Ground state of 32 particles with the Yukawa repulsion exp(−2r)/r in a 2D Mexican-hat trap

32 identical classical particles move in 2 dimensions, each with the energy U = ρ⁴/4 − ρ² at distance ρ from the centre. Each of the 496 pairs adds v = exp(−2r)/r, with r the straight-line distance. Enclose the lowest energy E₀ over all configurations.

Bounds are rounded outwards (lower ones down, upper ones up). Gaps come from the printed bounds.

The tangent in r² at r = 2.15 gives v ≥ 0.023034 − 0.003618r² (rounded outwards). As Σ_pairs r² ≤ 32 Σρ², each particle is left with U − 0.115776ρ² ≥ −1.245, and E₀ ≥ −28.5. A regular 32-gon at ρ = 1.8 has the distances 0.353, 0.702, 1.045, 1.378, 1.697, 2, 2.284, 2.546, 2.783, 2.993, 3.175, 3.326, 3.445, 3.531, 3.583, 3.6. Unrounded, they give v = 1.40, 0.349, 0.118, 0.0462, 0.0198, 0.00916, 0.00455, 0.00242, 0.00138, 0.000839, 0.000550, 0.000388, 0.000295, 0.000243, 0.000216, 0.000207, with U = −0.6156, so E₀ ≤ 42.9.

The best of 600 numerical descents (one mirror line), with its particles grouped by ρ, and with distances and energies from the unrounded positions:
particles | ρ | azimuths φ (°) | nearest r | ΣU | Σv within
3 | 0.522 | 50 171 290 | 0.76 to 0.77 | −0.762 | 0.544
11 | 1.16 to 1.28 | 18 50 83 115 148 181 214 247 280 313 346 | 0.64 to 0.68 | −10.316 | 4.757
18 | 1.84 to 1.91 | 0 20 40 61 81 101 121 140 161 181 201 221 240 260 280 300 321 340 | 0.63 to 0.66 | −7.897 | 8.970
Pairs between rows add 3.368 (1 with 2), 0.962 (1 with 3), 12.209 (2 with 3). The total, verified and rounded up, gives E₀ ≤ 11.84.

Let K(x, x′) = Σ_m K_m(ρ, ρ′) cos m(φ − φ′). If each K_m is a positive semidefinite form in a few functions of ρ, then Σ_ij K, with i = j included, is a sum of squares. Subtracting it and sharing the one-body terms among the pairs gives E₀ ≥ 496 min [v − 2K(x, x′) + W(x) + W(x′)] with W = [U − K(x, x)]/31. With functions adapted to the trial configuration above, a semidefinite program picks K at sampled positions, and the minimum is then bounded rigorously on small cells, and far out by the growth of U. Its dual, the relaxed optimum, is a pair distribution that no configuration need have. The table gives its (uncertified) particle count and mean ρ in zones cut midway between the rows above. Gaps are relative to 32a|v′(a)| = 30.8, with a = 0.651 the median nearest distance.
functions for m = 0, 1, … | relaxed optimum | lower bound | gap | seconds
4 2 2 1 1 1 | 2.94 at 0.71, 9.18 at 1.47, 19.88 at 1.71 | −5.3 | 56% | 8.6
5 3 3 2 2 2 1 1 1 | 3.26 at 0.63, 4.29 at 1.14, 24.45 at 1.74 | 3.56 | 27% | 9.0
7 5 4 4 4 3 3 2 2 2 1 1 1 | 1.49 at 0.39, 10.08 at 1.12, 20.43 at 1.83 | 9.96 | 6.1% | 7.5
9 7 7 6 6 5 5 4 4 4 3 3 3 2 2 2 1 1 1 | 3.56 at 0.59, 11.01 at 1.26, 17.43 at 1.88 | 11.59 | 0.81% | 24
11 9 9 8 8 8 7 7 6 6 5 5 5 4 4 3 3 3 2 2 2 1 1 1 1 | 3.64 at 0.58, 10.94 at 1.26, 17.42 at 1.88 | 11.65 | 0.62% | 74

A harmonic costs nothing on a thin ring where its own sum vanishes. On the trial's largest row, the unrounded angles give Σ_ij cos m(φ − φ′) = 0.003, 0.0002, 0.03, 0.002, 6×10⁻⁵, 0.0002, 0.04, 0.01, 0.0002, 0.01, 0.1, 0.0009, 0.0004, 0.03 for m = 1 to 14. Of the best kernel's gap of 0.19 (with shares from unrounded values), 12% is the trial's Σ_ij K, led by m = 0 (5%). Passing from sampled positions to whole cells loses 68%, and the rest is pairs above the minimum.

The number n of particles with ρ < 0.8125 is 3 in the trial and 3.64 in the best kernel's relaxed optimum. Once n is fixed, pairs with two, one or no particles there can have separate minima. For n = 3 a new kernel gives 3 × 0.0206 + 87 × 0.02258 + 406 × 0.02378 ≥ 11.68. One more kernel is made for n = 0 to 2 together and one for n = 4 to 32 together (193 s in all), and each n takes the best bound from any kernel, the earlier ones included:
n | E, at least
0 | 11.88
1 | 11.81
2 | 11.74
3 | 11.68
4 | 11.67
5 | 11.74
6 | 11.81
7 to 32 | 11.89
Bounds above 11.84 rule out all but n = 1 to 6 for a ground state. In all, 11.67 ≤ E₀ ≤ 11.84, a gap of 0.55% against the tangent's 131%.